Which solvable potential comes closest to a Coulomb centre inside an attractive shell in two dimensions?

In the continuum in two dimensions, H = −½∇² + V(r) in atomic units, with V(r) = −1/r − e^(−(r − 3)²). With n radial nodes, bound the levels (n = 0, m = 0), (n = 0, |m| = 1), (n = 1, m = 0) and (n = 1, |m| = 1) by pointwise comparison with solvable potentials. Errors, in brackets, are relative to the binding energy.

Bounds are rounded outwards (lower ones down, upper ones up); bounds on U − W may have an extra margin. Errors and the gap come from the printed numbers.

Let U be V plus the centrifugal term. If U − W ≥ c everywhere, min–max puts each level above c plus W's level, and U − W ≤ c puts it below. Each c is proved in interval arithmetic, for rounded parameters. Only some of the forms tried are listed. On each side the last is the best, leaving aside any that barely improves on a simpler one. Errors are measured from the middle of the node count's interval.

For n = 0, m = 0, U = −1/r − e^(−(r − 3)²) − 0.125/r², and a validated node count gives −2.0110 < E < −2.0109.
- The Coulomb form, W = ½[s(s − 1)/r² − b/r], has the level ½[−b²/(2n + 2s)²]. With s = 0.5 and b = 2: W = −0.125/r² − 1/r and U − W ≥ −1.001, tightest at r ≈ 3.0. Adding ½[−(2/1)²] ≈ −2.000 gives E ≥ −3.01 (50%).
- The Eckart form, W = ½[s(s − 1)α²/sinh²(αr) − bα coth(αr)], has the level ½[−b²/(2n + 2s)² − α²(n + s)²] if b > 2α(n + s)². With α = 1.5, s = 0.5 and b = 2.05: W = −0.28125/sinh²(1.5r) − 1.5375 coth(1.5r) and U − W ≥ 0.183, tightest at r ≈ 0.18 and 2.9. Adding ½[−(2.05/1)² − 0.75²] ≈ −2.383 gives E ≥ −2.20 (9.4%).
- From below, the search found no gain from moving s away from 0.5 in the Coulomb form.
- The pseudoharmonic form, W = ½[s(s − 1)/r² + b²r²], has the level ½[b(4n + 2s + 1)]. With s = 5.04 and b = 0.568: W = 10.1808/r² + 0.161312r² and U − W ≤ −3.831, tightest at r ≈ 3.9. Adding ½[0.568·11.08] ≈ 3.147 gives E ≤ −0.68 (66%).
- Coulomb, with s = 0.5 and b = 2: W = −0.125/r² − 1/r and U − W ≤ 0, tightest at r = 0 and ∞. Adding ½[−(2/1)²] ≈ −2.0000 gives E ≤ −2.000 (0.54%).
- From above, the search found no gain from moving s away from 0.5 in the Coulomb form.
The gap is 9.9%. This is how far the two best curves lie from U:
r | 0.054 | 0.17 | 0.43 | 0.87 | 1.6
probability inside r | 2% | 15% | 51% | 85% | 98%
Eckart, below | 0.228 | 0.001 | 0.109 | 0.370 | 0.575
Coulomb, above | 0.0002 | 0.0003 | 0.001 | 0.011 | 0.141

For n = 0, |m| = 1, U = −1/r − e^(−(r − 3)²) + 0.375/r², and a validated node count gives −0.7844 < E < −0.7843.
- Coulomb, with s = 1.5 and b = 2: W = 0.375/r² − 1/r and U − W ≥ −1.0001, tightest at r ≈ 3.0. Adding ½[−(2/3)²] ≈ −0.2222 gives E ≥ −1.223 (56%).
- The Morse form, W = ½[α²b²(e^(−2α(r − s)) − 2e^(−α(r − s)))], has the level ½[−α²(b − n − ½)²] if b > n + ½, on the whole line, which only lowers it. With α = 0.3, s = 2.43 and b = 5.34: W = 1.283202[e^(−0.6(r − 2.43)) − 2e^(−0.3(r − 2.43))] and U − W ≥ −0.0403, tightest at r ≈ 0.57, 3.0 and 22. Adding ½[−(0.3·4.84)²] ≈ −1.0542 gives E ≥ −1.095 (40%).
- Kratzer, with s = 11.2 and b = 81.2: W = 57.12/r² − 40.6/r and U − W ≤ 5.9863, tightest at r ≈ 2.6 and 4.0. Adding ½[−(81.2/22.4)²] ≈ −6.5703 gives E ≤ −0.584 (26%).
- Pseudoharmonic, with s = 5.4 and b = 0.591: W = 11.88/r² + 0.1746405r² and U − W ≤ −4.1089, tightest at r ≈ 2.5 and 3.8. Adding ½[0.591·11.8] ≈ 3.4869 gives E ≤ −0.622 (21%).

For n = 1, m = 0, U = −1/r − e^(−(r − 3)²) − 0.125/r², and a validated node count gives −0.8199 < E < −0.8198.
- Coulomb, with s = 0.5 and b = 2: W = −0.125/r² − 1/r and U − W ≥ −1.0001, tightest at r ≈ 3.0. Adding ½[−(2/3)²] ≈ −0.2222 gives E ≥ −1.223 (49%).
- Coulomb, with s = 0.5 and b = 2: W = −0.125/r² − 1/r and U − W ≤ 0, tightest at r = 0 and ∞. Adding ½[−(2/3)²] ≈ −0.2222 gives E ≤ −0.222 (73%).

For n = 1, |m| = 1, U = −1/r − e^(−(r − 3)²) + 0.375/r², and a validated node count gives −0.1256 < E < −0.1255.
- The search found no useful lower bound of this kind.
- Coulomb, with s = 1.5 and b = 2: W = 0.375/r² − 1/r and U − W ≤ 0, tightest at r = 0 and ∞. Adding ½[−(2/5)²] ≈ −0.0800 gives E ≤ −0.080 (36%).

By these comparisons, the step from (n = 1, m = 0) up to (n = 0, |m| = 1) is between −0.9 and 0.7, which leaves their order open.